First stop band for sound in a laminate of two layers

Longitudinal waves cross an infinite laminate of period 1, obeying −(p u′)′ = λ w u with λ = (2πν)². Its layers have thicknesses d = 0.1 and 0.9, moduli p = 1 and 50, and densities w = 8 and 12. Bound the frequencies ν₁ and ν₂ at the edges of the first gap.

Bounds are rounded outwards (lower ones down, upper ones up). Percentages come from the printed numbers, and those after “at least” are rounded down.

The edges are the two lowest antiperiodic eigenvalues λⱼ = 1/xⱼ, and by Hadamard's theorem the period's transfer matrix has (2 + tr T)/4 = Π(1 − λxⱼ). A layer with r = d/p, m = wd and φ² = λrm multiplies (u, pu′) by [[cos φ, r sin φ/φ], [−λm sin φ/φ, cos φ]]. The running product T is a power series with exact rational coefficients, shown here cut short and rounded:

through layer | r | m | T₁₁ | T₁₂ | T₂₁ | T₂₂
1 | 0.1 | 0.8 | 1 − 0.04λ + 0.00026667λ² | 0.1 − 0.0013333λ | −0.8λ + 0.010667λ² | 1 − 0.04λ + 0.00026667λ²
2 | 0.018 | 10.8 | 1 − 0.1516λ + 0.0063879λ² | 0.118 − 0.012357λ | −11.6λ + 0.87035λ² | 1 − 1.2172λ + 0.055121λ²

The full, unrounded product has
(2 + tr T)/4 ≈ 1 − 0.3422 λ + 0.01537729 λ² − 0.0002688617 λ³ + 2.515054×10⁻⁶ λ⁴ − 1.463809×10⁻⁸ λ⁵ + …

The xⱼ are the Green's operator's eigenvalues, all positive, and Newton's identities give its traces sₙ = Σ xⱼⁿ:
s₁ = Σr Σm/4 = 0.118×11.6/4 = 0.3422
s₂ ≈ 0.3422 s₁ − 0.01537729 × 2 ≈ 0.08634626
s₃ ≈ 0.3422 s₂ − 0.01537729 s₁ + 0.0002688617 × 3 ≈ 0.02509217
s₄ ≈ 0.3422 s₃ − 0.01537729 s₂ + 0.0002688617 s₁ − 2.515054×10⁻⁶ × 4 ≈ 0.007340713
s₅ ≈ 0.3422 s₄ − 0.01537729 s₃ + 0.0002688617 s₂ − 2.515054×10⁻⁶ s₁ + 1.463809×10⁻⁸ × 5 ≈ 0.002148570

Since x₁ ≤ s₁, ν₁ ≥ 0.272 (Lyapunov, Krein). The ratio sₙ/sₙ₋₁ bounds x₁ from below, being a weighted mean of the xⱼ. Likewise the roots of (s₃ − xs₂)(s₅ − xs₄) = (s₄ − xs₃)² are Ritz values, and bound x₁ and x₂ from below. From these s₂ to s₅, x² − 0.313897x + 0.00620341 ≈ 0, so x₁ ≥ 0.29270 and x₂ ≥ 0.0211. Each leaves less of s₅ for the other: x₁⁵ + x₂⁵ ≤ s₅, with x₂ ≤ x₁, gives x₁ ≤ 0.29271 and x₂ ≤ 0.0447. The exact traces confirm all four. Without rounding, in terms of ν = 1/(2π√x), and ending at other traces, against a true gap of about 0.73283 (uncertified, from the roots of 2 + tr T):

last trace | ν₁ | ν₂ | share of the gap proved
1 | ≥ 0.272 | ≥ 0.384 | none
2 | [0.293, 0.317] | ≥ 0.410 | 12.7%
3 | [0.2941, 0.2953] | ≥ 0.555 | 35.4%
4 | [0.294173, 0.294208] | [0.703, 1.409] | 55.8%
5 | [0.2941746, 0.2941754] | [0.851, 1.094] | 76.0%
6 | [0.2941747, 0.2941748] | [0.944, 1.044] | 88.7%
7 | [0.2941747, 0.2941748] | [0.995, 1.032] | 95.6%
8 | [0.2941747, 0.2941748] | [1.016, 1.029] | 98.5%
9 | [0.2941747, 0.2941748] | [1.0237, 1.0274] | 99.5%

Nine traces take 11 ms and forbid 0.2941748 < ν < 1.0237, a band 111% as wide as its central frequency. By their upper bounds, the two edges supply at least 85% and 7.0% of s₁, and 99% and 0.055% of s₃. The travel time is Σ√(rm) ≈ 0.283 + 0.441, so Bragg's condition gives ν ≈ 0.691, inside the gap.